Rydberg blockade on a king's graph with vacancies (41 atoms), at detuning Δ = 1

41 atoms sit on a square grid of spacing 1 (dots are empty):
  1  2  3  4  5  6  7
  8  9 10 11 12 13 14
  . 15 16 17  . 18 19
 20 21 22  .  . 23  .
 24 25 26 27 28 29 30
  . 31 32 33 34  . 35
 36 37 38 39 40 41  .
A radius of 1.6 blockades 110 pairs. No such pair may be doubly excited. In units of half the Rabi frequency, H = −Σ σˣᵢ − Δk on the allowed configurations, where k counts excited atoms and Δ = 1. Bound the lowest energy E₀.

Bounds, including those on Hψ/ψ, ⟨k⟩ and the cliques' levels, are rounded outwards (lower ones down, upper ones up). Widths come from the printed bounds.

Keeping the blockade only inside the cliques {1,2,8,9}, {3}, {4,5,11,12}, {6,7,13,14}, {10,15,16}, {17}, {18,19,23}, {20,21,24,25}, {22,26,27}, {28}, {29,30,35}, {31,36,37}, {32,33,38,39}, {34,40,41} enlarges the space, which can only lower the energy. Each clique is then a superatom whose drive grows as √size, with lowest level −(1 + √(1 + 4×4))/2 > −2.562, −(1 + √(1 + 4×3))/2 > −2.303 and −(1 + √(1 + 4×1))/2 > −1.619, so E₀ ≥ −5×2.562 − 6×2.303 − 3×1.619 = −31.485. Keeping it inside the larger parts {1…20} and {21…41}, with 1838 and 2644 states, certified diagonalization gives E₀ ≥ −12.964 − 13.240 = −26.204.

Off-diagonal elements are ≤ 0, so E₀ ≥ min Hψ/ψ for any ψ > 0 (Barta). The N(k) configurations with k excitations leave at most F(k) atoms free to be excited. Take ψ = 0.78ᵏ. Then Hψ/ψ (last column) is lowest for an excited set that leaves the most free:
k | N | F | −k/0.78 − k − 0.78F ≥
0 | 1 | 41 | −31.98
1 | 41 | 38 | −31.93
2 | 710 | 34 | −31.09
3 | 6817 | 31 | −31.03
4 | 40,115 | 28 | −30.97
5 | 151,272 | 25 | −30.92
6 | 372,144 | 22 | −30.86
7 | 598,089 | 19 | −30.8
8 | 621,274 | 16 | −30.74
9 | 408,707 | 13 | −30.68
10 | 165,374 | 10 | −30.63
11 | 39,637 | 7 | −30.57
12 | 5336 | 4 | −30.51
13 | 367 | 2 | −31.23
14 | 10 | 0 | −31.95
So this ψ gives E₀ ≥ −31.98. From above, ψ = 0.75ᵏ weights the rows by N×0.5625ᵏ ≈ 1, 23.1, 225, 1213, 4016, 8519, 11,788, 10,657, 6227, 2304, 524, 70.7, 5.35, 0.207, 0.00317. The unrounded weights give ⟨k⟩ ≥ 6.247, so E₀ ≤ −(1 + 2/0.75)⟨k⟩ ≤ −22.90.

Now let ψ be any function of k. Barta gives E₀ ≥ −30.71 if every ratio r(k) = ψ(k+1)/ψ(k) has F(k)r(k) ≤ 30.71 − k − k/r(k−1). Rounding each down:
  r(0) = 30.71/41 → 0.749
  r(1) = (30.71 − 1 − 1/0.749)/38 → 0.7467
  r(2) = (30.71 − 2 − 2/0.7467)/34 → 0.7656
  r(3) = (30.71 − 3 − 3/0.7656)/31 → 0.7674
  r(4) = (30.71 − 4 − 4/0.7674)/28 → 0.7677
  r(5) = (30.71 − 5 − 5/0.7677)/25 → 0.7678
  r(6) = (30.71 − 6 − 6/0.7678)/22 → 0.7679
  r(7) = (30.71 − 7 − 7/0.7679)/19 → 0.7681
  r(8) = (30.71 − 8 − 8/0.7681)/16 → 0.7684
  r(9) = (30.71 − 9 − 9/0.7684)/13 → 0.769
  r(10) = (30.71 − 10 − 10/0.769)/10 → 0.7706
  r(11) = (30.71 − 11 − 11/0.7706)/7 → 0.7764
  r(12) = (30.71 − 12 − 12/0.7764)/4 → 0.8135
  r(13) = (30.71 − 13 − 13/0.8135)/2 → 0.8648
and finally 30.71 − 14 − 14/0.8648 ≈ 0.52 ≥ 0. This is a tridiagonal eigenproblem with squared off-diagonals (k+1)F(k) = 41, 76, 102, 124, 140, 150, 154, 152, 144, 130, 110, 84, 52, 28. Rayleigh's upper bound replaces F(k) by its mean (k+1)N(k+1)/N(k), giving 41, 69.3, 86.4, 94.2, 94.3, 88.6, 78.8, 66.5, 53.3, 40.5, 29.0, 19.4, 11.6, 5.34.

Barta's and Rayleigh's bounds, each optimized separately, with parameters counted after symmetry and widths relative to the 8.99 that driving provably gains below −14:
  ψ(k), from the two tridiagonal eigenvalues (14 parameters): [−30.71, −22.99], 86%
The larger parts do better from below, and narrow that to [−26.204, −22.99], 36%.

Elsewhere ψ(k) gives [−8.72, −7.92] at Δ = −4, [−23.10, −17.71] at Δ = 0, [−40.07, −31.32] at Δ = 2 and [−281.40, −280.26] at Δ = 20. For large Δ the ends approach −14Δ − 28/Δ and −14Δ − 5.34/Δ.